How many electrons can the nuclei of Mn₂O₇ hold?

Nuclei are fixed anywhere in the continuum: two of charge 25 and seven of charge 8. H is the nonrelativistic Coulomb Hamiltonian of N electrons, and E the bottom of its spectrum. Bound the largest N for which E is an eigenvalue.

The upper bounds in step 2 and the final percentages are rounded up.

1. Lieb's argument. Let φ = Σ μₖ/dₖ, with dₖ the distance to nucleus k and weights μₖ that sum to 1. Let ψ be a normalizable ground state, and take the inner product of (H − E)ψ = 0 with φ(rᵢ)⁻¹ψ, the weight being cut off far away if need be. The Hamiltonian without particle i is at least E, and the kinetic term is positive, as φ is superharmonic. Summing over i, the weighted repulsion averages less than the weighted attraction. Electron i's share in nucleus k is gᵢₖ = μₖ/(dᵢₖφᵢ) ≤ 1, and Gₖ = Σᵢ gᵢₖ, so the attraction is Σ ZₖGₖ/μₖ. A pair's weight is 1/φᵢ + 1/φⱼ = Σₖ gᵢₖgⱼₖ(dᵢₖ + dⱼₖ)/μₖ, and dᵢₖ + dⱼₖ ≥ rᵢⱼ, so the repulsion is at least Σ (Gₖ² − Gₖ)/(2μₖ). With cₖ = 2Zₖ + 1, some positions of the electrons therefore have Σ (Gₖ − cₖ/2)²/μₖ < Σ cₖ²/(4μₖ). Here Σ Gₖ = N and Σ cₖ = 2·51 + 7·17 = 221, so Cauchy–Schwarz gives 2N < 221 + √(Σ cₖ²/μₖ).

2. The weights.
Equal, with μ = 1/9 for charge 25 and 1/9 for charge 8: Σ cₖ²/μₖ = 2·51²·9 + 7·17²·9 = 65025, so N < 238.
In proportion to Zₖ, with μ = 25/106 for charge 25 and 4/53 for charge 8: Σ cₖ²/μₖ = 2·51²·106/25 + 7·17²·53/4 = 48861.23, so N < 221.03.
In proportion to cₖ, with μ = 3/13 for charge 25 and 1/13 for charge 8: Σ cₖ²/μₖ = 2·51²·13/3 + 7·17²·13 = 48841, so N < 221.

3. From below. By Newton's theorem, one more electron in a spherical shell of large radius R feels at least the net charge of the rest, while its kinetic energy falls as 1/R² (Zhislin). The last electron sees a net charge 107 − N, so every N ≤ 106 is bound.

Result: the largest N is between 106 and 220, an excess of at most 108% of the nuclear charge.

Second case. How many electrons can the nuclei of NiC₄O₄ hold? Nuclei are fixed anywhere in the continuum: one of charge 28, four of charge 6 and four of charge 8.

1. Lieb's argument. Here Σ Gₖ = N and Σ cₖ = 57 + 4·13 + 4·17 = 177, so Cauchy–Schwarz gives 2N < 177 + √(Σ cₖ²/μₖ).

2. The weights. Equal, with μ = 1/9 for charge 28, 1/9 for charge 6 and 1/9 for charge 8: Σ cₖ²/μₖ = 57²·9 + 4·13²·9 + 4·17²·9 = 45729, so N < 195.43.
In proportion to Zₖ, with μ = 1/3 for charge 28, 1/14 for charge 6 and 2/21 for charge 8: Σ cₖ²/μₖ = 57²·3 + 4·13²·14 + 4·17²·21/2 = 31349, so N < 177.03.
In proportion to cₖ, with μ = 19/59 for charge 28, 13/177 for charge 6 and 17/177 for charge 8: Σ cₖ²/μₖ = 57²·59/19 + 4·13²·177/13 + 4·17²·177/17 = 31329, so N < 177.

3. From below. The last electron sees a net charge 85 − N, so every N ≤ 84 is bound.

Result: the largest N is between 84 and 176, an excess of at most 110% of the nuclear charge.